Building Bazley's bound for ¹A₁, ³B₁ and ¹B₁ in Li₂H₂⁶⁺ (pair of crossed bonds R apart, R = 1.25 bohr)

Two electrons move in the continuum around fixed nuclei: the bonds Li(1)–Li(2) and H(1)–H(2) have length R and are perpendicular to each other and to the line between their midpoints, which are R apart, where R = 1.25. In atomic units Ĥ = h₁ + h₂ + 1/r₁₂, with h = −∇²/2 − 3/r_Li(1) − 3/r_Li(2) − 1/r_H(1) − 1/r_H(2). Energies omit the nuclear repulsion, 1/1.25 + 9/1.25 + 4·3/1.531 ≈ 15.838. The point group is C2v, with Li(1) at (0.63, 0, −0.31), Li(2) at (−0.63, 0, −0.31), H(1) at (0, 0.63, 0.94) and H(2) at (0, −0.63, 0.94). In each of the sectors ¹A₁ (totally symmetric), ³B₁ (transforming like x) and ¹B₁, the levels are E₀ ≤ E₁ ≤ …, with each multiplet counted once. Which configurations carry the lower bound on E₀?

Bounds are rounded outwards (lower ones down, upper ones up). Gaps and percentages come from the printed numbers.

The states of h below −1.48 are counted by the eigenvalues above 1 of its Birman–Schwinger kernel. Expanding that in 2024 Sturmians, with a bound on the rest, shows that eigenvalue number 30 is at most 0.978, so there are only 29: 12×a₁ + 7×b₁ + 7×b₂ + 3×a₂. Gaussian orbitals |i⟩ approximate those, and 3×a₁ + 2×b₁ + b₂ + a₂ more, marked °, allow for correlation. Bounds on their residuals prove h ≥ Σ eᵢ|i⟩⟨i| − 1.48(1 − P), where P projects on all 36. These are the main ones used below, with their radius about the centre of charge, their mean inverse distance from each kind of centre (which shows where they sit) and their e:

orbital | √⟨r²⟩ | ⟨1/r_Li(1)⟩ | ⟨1/r_H(1)⟩ | e
1a₁ | 0.793 | 1.88 | 0.70 | −8.757
1b₁ | 0.894 | 2.04 | 0.65 | −7.598
2a₁ | 1.15 | 0.88 | 1.19 | −5.210
3a₁ | 1.6 | 0.88 | 0.58 | −3.793
4a₁ | 1.5 | 0.96 | 0.59 | −3.704
3b₁ | 2.0 | 0.74 | 0.45 | −3.031
7a₁ | 2.4 | 0.59 | 0.55 | −2.215
8a₁ | 3.0 | 0.47 | 0.38 | −2.088
9a₁ | 2.7 | 0.50 | 0.40 | −1.983
7b₁ | 3.5 | 0.42 | 0.30 | −1.739
13a₁° | 2.0 | 1.12 | 0.70 | −1.229
14a₁° | 2.0 | 1.40 | 0.57 | −0.967
15a₁° | 2.0 | 1.25 | 0.73 | −0.730
9b₁° | 2.1 | 1.45 | 0.52 | −0.517

Without repulsion a configuration has its bare energy, the sum of its e. A state with an electron outside P is only known to lie above −8.757 − 1.48 = −10.237, a ceiling on every bound from these orbitals. Bazley's projection restores part of the repulsion: by Cauchy–Schwarz, 1/r₁₂ is at least the operator that is (Q r₁₂ Q)⁻¹ on a set Q of configurations and 0 elsewhere, so that replacement lowers every level. A bound is set either by an eigenvalue of the matrix inside Q or by something left outside. Q starts from the lowest configuration. Each later step adds the lowest one outside if that holds the bound down, and otherwise the one that gains most at that step. The first few give a certificate: with their bare energies D on a diagonal and a rounded matrix M ≥ Q r₁₂ Q, completing squares in D + M⁻¹ − x leaves as many negative ones as there are eigenvalues below x. That is done with the exact M⁻¹ and shown rounded, without terms under 0.0005, and rounding M and x can leave it a little below the table's row for the same configurations. The conclusions use each table's last row, and not these short certificates.

¹A₁ has 15·16/2 (a₁⊗a₁) + 9·10/2 (b₁⊗b₁) + 8·9/2 (b₂⊗b₂) + 4·5/2 (a₂⊗a₂) = 211 configurations. From above, 256 correlated Gaussians give −16.2401, which leaves 1.2739 to recover from bare (1a₁)².

added to Q | its bare energy | bound set by | E₀ ≥ | recovered
(1a₁)² | −8.757 − 8.757 = −17.514 | Q's matrix | −16.469 | 82.0%
(1b₁)² | −7.598 − 7.598 = −15.196 | Q's matrix | −16.409 | 86.7%
1a₁ 4a₁ | −8.757 − 3.704 = −12.461 | Q's matrix | −16.395 | 87.8%
1a₁ 3a₁ | −8.757 − 3.793 = −12.550 | Q's matrix | −16.386 | 88.5%
1a₁ 15a₁° | −8.757 − 0.730 = −9.487 | Q's matrix | −16.381 | 88.9%
1a₁ 8a₁ | −8.757 − 2.088 = −10.845 | Q's matrix | −16.377 | 89.3%
1a₁ 14a₁° | −8.757 − 0.967 = −9.724 | Q's matrix | −16.371 | 89.7%
all 211 |  | Q's matrix | −16.313 | 94.3%

For the first three, with x = −16.397:

rows of M | rows of M⁻¹, to four decimals | diagonal of D + M⁻¹ − x
0.958  −0.314  0.180 | 1.1674  0.3245  −0.0914 | 0.0504
−0.314  1.063  −0.236 | 0.3245  1.0660  0.1322 | 2.2670
0.180  −0.236  1.461 | −0.0914  0.1322  0.7171 | 4.6531

The quadratic form is about 4.653(v₃ − 0.020v₁ + 0.028v₂)² + 2.263(v₂ + 0.145v₁)² + 0.0013v₁². Outside Q nothing is below 1a₁ 2a₁ at −13.967, so E₀ ≥ −16.397, against the table's −16.395.

³B₁ has 15·9 (a₁⊗b₁) + 8·4 (b₂⊗a₂) = 167 configurations. From above, 256 correlated Gaussians give −15.5114, which leaves 0.8436 to recover from bare 1a₁ 1b₁.

added to Q | its bare energy | bound set by | E₀ ≥ | recovered
1a₁ 1b₁ | −8.757 − 7.598 = −16.355 | Q's matrix | −15.604 | 89.0%
1b₁ 4a₁ | −7.598 − 3.704 = −11.302 | Q's matrix | −15.580 | 91.9%
1b₁ 13a₁° | −7.598 − 1.229 = −8.827 | Q's matrix | −15.576 | 92.3%
1b₁ 7a₁ | −7.598 − 2.215 = −9.813 | Q's matrix | −15.569 | 93.2%
1a₁ 3b₁ | −8.757 − 3.031 = −11.788 | Q's matrix | −15.567 | 93.4%
1a₁ 9b₁° | −8.757 − 0.517 = −9.274 | Q's matrix | −15.564 | 93.8%
1b₁ 9a₁ | −7.598 − 1.983 = −9.581 | Q's matrix | −15.561 | 94.1%
all 167 |  | Q's matrix | −15.545 | 96.0%

For the first three, with x = −15.577:

rows of M | rows of M⁻¹, to four decimals | diagonal of D + M⁻¹ − x
1.332  −0.275  −0.099 | 0.7829  0.1371  0.0523 | 0.0049
−0.275  1.627  −0.147 | 0.1371  0.6430  0.0579 | 4.9180
−0.099  −0.147  1.867 | 0.0523  0.0579  0.5430 | 7.2930

The quadratic form is about 7.293(v₃ + 0.007v₁ + 0.008v₂)² + 4.918(v₂ + 0.028v₁)² + 0.0008v₁². Outside Q nothing is below 1b₁ 2a₁ at −12.808, so E₀ ≥ −15.577, against the table's −15.576.

¹B₁ has 15·9 (a₁⊗b₁) + 8·4 (b₂⊗a₂) = 167 configurations. From above, 256 correlated Gaussians give −14.5452, which leaves 1.8098 to recover from bare 1a₁ 1b₁.

added to Q | its bare energy | bound set by | E₀ ≥ | recovered
1a₁ 1b₁ | −8.757 − 7.598 = −16.355 | Q's matrix | −14.933 | 78.6%
1b₁ 3a₁ | −7.598 − 3.793 = −11.391 | Q's matrix | −14.915 | 79.6%
1a₁ 3b₁ | −8.757 − 3.031 = −11.788 | Q's matrix | −14.894 | 80.7%
1a₁ 9b₁° | −8.757 − 0.517 = −9.274 | Q's matrix | −14.879 | 81.6%
1a₁ 7b₁ | −8.757 − 1.739 = −10.496 | Q's matrix | −14.867 | 82.2%
1b₁ 14a₁° | −7.598 − 0.967 = −8.565 | Q's matrix | −14.854 | 82.9%
1b₁ 8a₁ | −7.598 − 2.088 = −9.686 | Q's matrix | −14.843 | 83.5%
all 167 |  | Q's matrix | −14.726 | 90.0%

For the first three, with x = −14.896:

rows of M | rows of M⁻¹, to four decimals | diagonal of D + M⁻¹ − x
0.704  −0.130  −0.133 | 1.4680  0.1359  0.1187 | 0.0090
−0.130  1.572  −0.192 | 0.1359  0.6568  0.0774 | 4.1618
−0.133  −0.192  1.864 | 0.1187  0.0774  0.5529 | 3.6609

The quadratic form is about 4.162(v₂ + 0.033v₁ + 0.019v₃)² + 3.659(v₃ + 0.032v₁)² + 0.0009v₁². Outside Q nothing is below 1b₁ 2a₁ at −12.808, so E₀ ≥ −14.896, against the table's −14.894.

Taking out of the full Q every configuration with an orbital of one symmetry lowers the bounds by:

orbitals | ¹A₁ | ³B₁ | ¹B₁
a₁ | 1.201 (to bare (1a₁)²) | 0.810 (to bare 1a₁ 1b₁) | 1.629 (to bare 1a₁ 1b₁)
b₁ | 0.075 | 0.810 (to bare 1a₁ 1b₁) | 1.629 (to bare 1a₁ 1b₁)
b₂ | 0.008 | 0.001 | 0.014
a₂ | 0.002 | 0.001 | 0.014

The full bounds took 160 s. In the vector that attains each (uncertified), the slack comes from the projected repulsion and from replacing h by e. Those two parts reach from the unrounded bound up to that vector's own true energy, and so need not add up to the gap to the Gaussians' upper bound. That gap is also given relative to the ionization energy (the ion's ground energy, from a separate trial function, less this level's upper bound: −8.747 + 16.240 = 7.493 for ¹A₁, −8.747 + 15.511 = 6.764 for ³B₁, −8.747 + 14.545 = 5.798 for ¹B₁).

sector | leading weights | true − projected repulsion | ⟨h₁ + h₂⟩ − bare | gap
¹A₁ | (1a₁)² 0.965, (1b₁)² 0.031, 1a₁ 4a₁ 0.0012 | 1.1686 − 1.1074 = 0.0612 | 0.0209 | 0.0729 (0.97%)
³B₁ | 1a₁ 1b₁ 0.998, 1b₁ 4a₁ 0.0010 | 0.8099 − 0.8004 = 0.0095 | 0.0246 | 0.0336 (0.50%)
¹B₁ | 1a₁ 1b₁ 0.986, 1b₁ 2a₁ 0.0028, 1a₁ 3b₁ 0.0023 | 1.7413 − 1.5616 = 0.1797 | 0.0268 | 0.1808 (3.1%)